Delsarte–Yudin bounds for 26 particles on the sphere S² with the double-Gaussian potential exp(−r²) − 0.5 exp(−3r²)

N = 26 classical particles lie on the unit sphere in ℝ³, and r is the chord between two. The energy E sums exp(−r²) − 0.5 exp(−3r²) over all 325 pairs, and E₀ is its minimum. Particles may coincide.

Bounds are rounded outwards (lower ones down, upper ones up). Gaps and the slack on the trial come from the printed bounds, and shares of the slack are rounded so that they add up.

Write exp(−r²) − 0.5 exp(−3r²) as f(t), with t = x·y = 1 − r²/2. The zonal polynomials of S² are P₁ = t, P₂ = (3t² − 1)/2, P₃ = (5t³ − 3t)/2, P₄ = (35t⁴ − 30t² + 3)/8, P₅ = (63t⁵ − 70t³ + 15t)/8, … By the addition theorem, each structure factor S_k = 1 + (1/13) Σ_pairs P_k(t) is a sum of squares. For h = Σ c_k P_k,
E = 338 c₀ − 13 h(1) + Σ_pairs (f − h) + 13 Σ_(k≥1) c_k S_k,
so E₀ ≥ 338 c₀ − 13 h(1) if h ≤ f and c₁, c₂, … ≥ 0. Numerically f = 0.204 + 0.291 P₁ + 0.117 P₂ − 0.0115 P₃ − 0.0422 P₄ − 0.0313 P₅ − 0.0162 P₆ + … The negative P₃ term rules out h = f.

Linear programs find h, and interval arithmetic proves h ≤ f. The dual optimum (uncertified) gives a particle w partners at each contact point t, and its first negative S_k shows the least degree worth trying next.
degree | t (w) with w ≥ 0.01 | f(t) | lower bound | next S_k ≤ −0.002 (k ≤ 30) | seconds
1 | −0.04 (25) | 0.124 | 40.2 | S₂ = −11 | 0.03
2 | −1 (3.2), −0.112 (17.6), 1 (4.2) | 0.018, 0.108, 0.5 | 52.652 | S₅ = −1.5 | 0.02
5 | −0.97 (3.6), −0.096 (17.3), 1 (4.1) | 0.019, 0.111, 0.5 | 52.719 | – | 0.03

The best of 300 descents puts the particles on 6 sites, to within r = 0.02: 2 sites holding 5 and 4 sites holding 4. Pairs of sites lie at t = −0.997 (×2), −0.995 (×1), −0.077 (×1), −0.035 (×4), −0.002 (×2), 0.037 (×4), 0.080 (×1). Its S_k start 0.0099, 0.041, 0.30, 15, 0.16, 3.2. Its verified energy gives 52.719 ≤ E₀ ≤ 53.029. Random positions average 66.22, so the correlation energy (the amount that the upper bound saves) is 13.19. Relative to the correlation energy, the gap is 97% at degree 1, 2.9% at 2 and 2.4% at 5.

A short certificate is exactly
h = 0.17519 + 0.2371 P₁ + 0.0839 P₂ + 0.0038 P₅,
with h ≤ f proved on 10 subintervals. It has h(1) = 0.49999 against f(1) = 0.5, so E₀ ≥ 52.714. Its slack on the trial is 0.315. From unrounded values, the S_k supply 26.5% of that, including S₁ (9.7%), S₂ (14.3%) and S₅ (2.5%). The table shares out the rest, assigning the trial's pairs to the nearest local minimum of f − h.
t | P₁, P₂, P₅ | f | h | pairs | share of slack
−0.971 | −0.971, 0.914, −0.607 | 0.01941 | 0.01936 | 56 | 1.8%
−0.096 | −0.096, −0.486, −0.172 | 0.11100 | 0.11098 | 225 | 71.5%
1 | 1, 1, 1 | 0.50000 | 0.49999 | 44 | 0.2%

The same h gives E₀ ≥ 0.087595N² − 0.249995N for every N.
N | lower | trial's sites × occupancy | upper
24 | 44.454 | 6×4 | 44.626
25 | 48.497 | 1×5 + 5×4 | 48.764
26 | 52.714 | 2×5 + 4×4 | 53.029
27 | 57.106 | 3×5 + 3×4 | 57.423
28 | 61.674 | 4×5 + 2×4 | 62.010

Must particles come close? If all pairs have r ≥ r₀, h ≤ f is only needed there, and degree 30 gives E ≥ 52.736 for r₀ = 0.02, E ≥ 52.822 for r₀ = 0.05 and E ≥ 53.170 for r₀ = 0.1. The last exceeds the upper bound, so every ground state has a pair with r < 0.1.